Two bosons on a ring with a lattice of four wells

Two bosons (ħ = m = 1) move in the continuum on a ring of circumference 8, with −4 ≤ x ≤ 4, in the potential v(x) = −0.5 cos(πx). They have the Gaussian repulsion w(r) = exp(−4r²) along the chord r = (8/π)|sin(πΔx/8)|. E is the lowest level without flux. What does a flux Φ of half a quantum do?

Bounds, including those on one-particle levels, are rounded outwards (lower ones down, upper ones up). Gaps come from the printed numbers.

The lowest one-particle levels are:
Φ | orbital | free wavenumber | energy to first order in v | certified at least
0 | 1 | 0 | 0 + 0 | −0.0253
0 | 2, 3 | ±(1/4)π | 0.3084 + 0 ± 0 | 0.2749, 0.2749
0 | 4, 5 | ±(1/2)π | 1.2337 + 0 ± 0.2500 | 0.9775, 1.4772
½ | 1, 2 | ±(1/8)π | 0.0771 + 0 ± 0 | 0.0502, 0.0502
Dropping w gives E ≥ −2 × 0.0253 = −0.0506.

A preliminary trial state gives E ≤ 0.03. Bazley's inequality w ≥ P[P(w + c)⁻¹P]⁻¹P − c holds for any projection P and shift c > 0. If P keeps the orbital products with energy under the cutoff 0.03 + c, all others stay at or above 0.03, and a finite matrix gives the bound. For the orbitals (1,1) alone, ⟨w⟩ ≈ 0.113 would become 1/4.265 − 0.2 ≈ 0.034 at c = 0.2. The cutoff 0.23 keeps one state and gives −0.016.

Rayleigh–Ritz gives upper bounds, and gaps are relative to w's effect, 0.0756.
c | cutoff | states | lower | upper | gap | time
0.2 | 0.23 | 1 | −0.016 | 0.063 | 104% | 20 ms
1 | 1.03 | 7 | 0.015 | 0.031 | 21% | 20 ms
3 | 3.03 | 17 | 0.0232 | 0.0264 | 4.2% | 20 ms
10 | 10.03 | 55 | 0.02494 | 0.02515 | 0.28% | 20 ms
30 | 30.03 | 157 | 0.0250278 | 0.0250356 | 0.010% | 40 ms
At the fixed cutoff 10.03, c = 0.5 gives 0.022458, c = 5 gives 0.024760, c = 10 gives 0.024944 and c = 11 gives only the omitted states' 10.03 − 11 = −0.97. Altogether 0.0250278 ≤ E ≤ 0.0250356.

The same method encloses the other state.
state | bound without w | main orbitals and weight | lower | upper | minus E
lowest level at Φ = ½ | 0.1004 | degenerate | 0.1755047 | 0.1755123 | [0.1504691, 0.1504845]
The flux raises the ground state by between 0.1504691 and 0.1504845.

Other repulsions give:
w | ground state at Φ = 0 | at Φ = ½ | shift
0.1 exp(−4r²) | [−0.03963, −0.03961] | [0.11128, 0.11129] | [0.15089, 0.15092]
0.25 exp(−4r²) | [−0.02511, −0.02510] | [0.12576, 0.12577] | [0.15086, 0.15088]
0.5 exp(−4r²) | [−0.00481, −0.00479] | [0.14596, 0.14597] | [0.15075, 0.15078]
1.5 exp(−4r²) | [0.04541, 0.04543] | [0.19561, 0.19563] | [0.15018, 0.15022]